Bounds on He₄H⁷⁺ (twisted bow tie, R = 1.25 bohr) carried over from other molecules

Two electrons move in the continuum around fixed nuclei: the equilateral triangles H–He(1)–He(2) and H–He(3)–He(4), of side R, point in opposite directions from H, in perpendicular planes, where R = 1.25. In atomic units Ĥ = h₁ + h₂ + 1/r₁₂, with h = −∇²/2 − 1/r_H − 2/r_He(1) − 2/r_He(2) − 2/r_He(3) − 2/r_He(4). Energies omit the nuclear repulsion, 4·2/1.25 + 2·4/1.25 + 4·4/2.3385 ≈ 19.642. The point group is D2d, with H at (0, 0, 0) and He(1) at (0.44, −0.44, 1.08) and the others placed by symmetry. How well do certified results for other charges and sizes bound the energy E of its lowest singlet and triplet, with no new integral?

Bounds are rounded outwards (lower ones down, upper ones up), with L/κ and its weighted sum rounded down and the cost of missing charge up. Percentages come from the printed numbers.

Let another molecule have the certified lower bound L, and fit on some of these centres when enlarged κ times. Scaling gives κT − ΣZ/r + 1/r₁₂ ≥ L/κ with its charges Z, where T is the kinetic energy. Averaging over equivalent placings shares those charges out. From a library of solved molecules of comparable charge and size, a linear program picks some, with weights w that use no more repulsion than Ĥ has (Σw ≤ 1), and leave a share t = 1 − Σwκ ≥ 0 of T. If charges totalling z are missing once w is rounded down, they and tT are bounded like a hydrogenic atom, which costs z²/t for singlets and 5z²/(8t) for triplets. Then E is at least Σ wL/κ less that cost. Each row names a molecule, its charges and the centres that it is put on, and κ is the first two centres' distance here over that in the molecule (rounded up if irrational).

singlets of diatomics | L | κ | Z at H | Z at He(1) | L/κ | w
Li₂⁴⁺ (3, 3) on H, He(1) | −11.539 | 1.25/2 = 0.625 | 3 | 0.75 | −18.463 | 0.333
Be₂⁶⁺ (4, 4) on He(1), He(3) | −18.805 | 2.338536/2.5 ≈ 0.93542 | 0 | 2 | −20.104 | 0.272
N₂¹²⁺ (7, 7) on He(1), He(3) | −57.682 | 2.338536/1.5 ≈ 1.55903 | 0 | 3.5 | −36.999 | 0.344
weighted sum |  | 0.99886556 | 0.999 | 1.99775 | −24.3442 | 0.949

With z = 0.001 + 4·0.00225 and t = 0.00113444, E ≥ −24.3442 − 0.0882 = −24.4324.

singlets of up to three centres | L | κ | Z at H | Z at He(1) | L/κ | w
Be₂⁶⁺ (4, 4) on He(1), He(3) | −18.805 | 2.338536/2.5 ≈ 0.93542 | 0 | 2 | −20.104 | 0.283
C₂¹⁰⁺ (6, 6) on He(1), He(3) | −43.354 | 2.338536/1.5 ≈ 1.55903 | 0 | 3 | −27.809 | 0.31
Be₃¹⁰⁺ (4, 4, 4) on H, He(1), He(2) | −29.317 | 1.25/1.25 = 1 | 4 | 2 | −29.317 | 0.25
weighted sum |  | 0.99802316 | 1 | 1.996 | −21.6395 | 0.843

With z = 4·0.004 and t = 0.00197684, E ≥ −21.6395 − 0.1295 = −21.7690.

singlets of up to five centres | L | κ | Z at H | Z at He(1) | L/κ | w
He₅⁸⁺ (2, 2, 2, 2, 2) on H, He(1), He(2), He(3), He(4) | −15.982 | 1.25/1.25 = 1 | 2 | 2 | −15.982 | 1
weighted sum |  | 1 | 2 | 2 | −15.9820 | 1

No charge is missing (and a surplus only lowers the bound), so E ≥ −15.9820. From above, the library's best singlet trial function for this shape, that of H₅³⁺ (1, 1, 1, 1, 1) on H, He(1), He(2), He(3), He(4), with κ = 0.625, has T ≤ 1.172, 1/r₁₂ ≤ 0.505 and Σ1/r ≥ 1.767 at H and 1.089 at He(1)/He(2)/He(3)/He(4), so E ≤ 1.172/0.625² + (0.505 − 1.767 − 8·1.089)/0.625 ≤ −12.958.

triplets of diatomics | L | κ | Z at H | Z at He(1) | L/κ | w
Li₂⁴⁺ (3, 3) on H, He(1) | −11.508 | 1.25/2 = 0.625 | 3 | 0.75 | −18.413 | 0.333
Be₂⁶⁺ (4, 4) on He(1), He(3) | −18.805 | 2.338536/2.5 ≈ 0.93542 | 0 | 2 | −20.104 | 0.272
N₂¹²⁺ (7, 7) on He(1), He(3) | −57.681 | 2.338536/1.5 ≈ 1.55903 | 0 | 3.5 | −36.999 | 0.344
weighted sum |  | 0.99886556 | 0.999 | 1.99775 | −24.3275 | 0.949

With z = 0.001 + 4·0.00225 and t = 0.00113444, E ≥ −24.3275 − 0.0551 = −24.3826.

triplets of up to three centres | L | κ | Z at H | Z at He(1) | L/κ | w
Be₂⁶⁺ (4, 4) on He(1), He(3) | −18.805 | 2.338536/2.5 ≈ 0.93542 | 0 | 2 | −20.104 | 0.524
C₂¹⁰⁺ (6, 6) on He(1), He(3) | −43.352 | 2.338536/1.5 ≈ 1.55903 | 0 | 3 | −27.808 | 0.15
Li₃⁷⁺ (3, 3, 3) on H, He(1), He(2) | −16.639 | 1.25/1.5 = 5/6 | 3 | 1.5 | −19.967 | 0.3
Be₃¹⁰⁺ (4, 4, 4) on H, He(1), He(2) | −28.469 | 1.25/1.25 = 1 | 4 | 2 | −28.469 | 0.024
weighted sum |  | 0.99801458 | 0.996 | 1.996 | −21.3791 | 0.998

With z = 0.004 + 4·0.004 and t = 0.00198542, E ≥ −21.3791 − 0.1260 = −21.5051.

triplets of up to five centres | L | κ | Z at H | Z at He(1) | L/κ | w
He₅⁸⁺ (2, 2, 2, 2, 2) on H, He(1), He(2), He(3), He(4) | −15.213 | 1.25/1.25 = 1 | 2 | 2 | −15.213 | 1
weighted sum |  | 1 | 2 | 2 | −15.2130 | 1

No charge is missing (and a surplus only lowers the bound), so E ≥ −15.2130. From above, the library's best triplet trial function for this shape, that of H₅³⁺ (1, 1, 1, 1, 1) on H, He(1), He(2), He(3), He(4), with κ = 0.625, has T ≤ 1.428, 1/r₁₂ ≤ 0.362 and Σ1/r ≥ 1.466 at H and 1.141 at He(1)/He(2)/He(3)/He(4), so E ≤ 1.428/0.625² + (0.362 − 1.466 − 8·1.141)/0.625 ≤ −12.715.

Solving this system directly shows the losses. In brackets is each bound's distance from the direct upper bound, relative to the ionization energy (the ion's ground energy, from a separate trial function, less this level's upper bound: −7.000 + 13.192 = 6.192 for ¹A₁, −7.000 + 12.902 = 5.902 for ³B₂):

spin | direct enclosure | direct, without electron repulsion | carried lower bounds | carried upper bound
singlet | [−13.192997, −13.192812] | −14.006 (13%) | −24.4324 (182%), −21.7690 (139%), −15.9820 (45%) | −12.958 (3.8%)
triplet | [−12.9021784, −12.9021376] | −13.448 (9.2%) | −24.3826 (195%), −21.5051 (146%), −15.2130 (39%) | −12.715 (3.2%)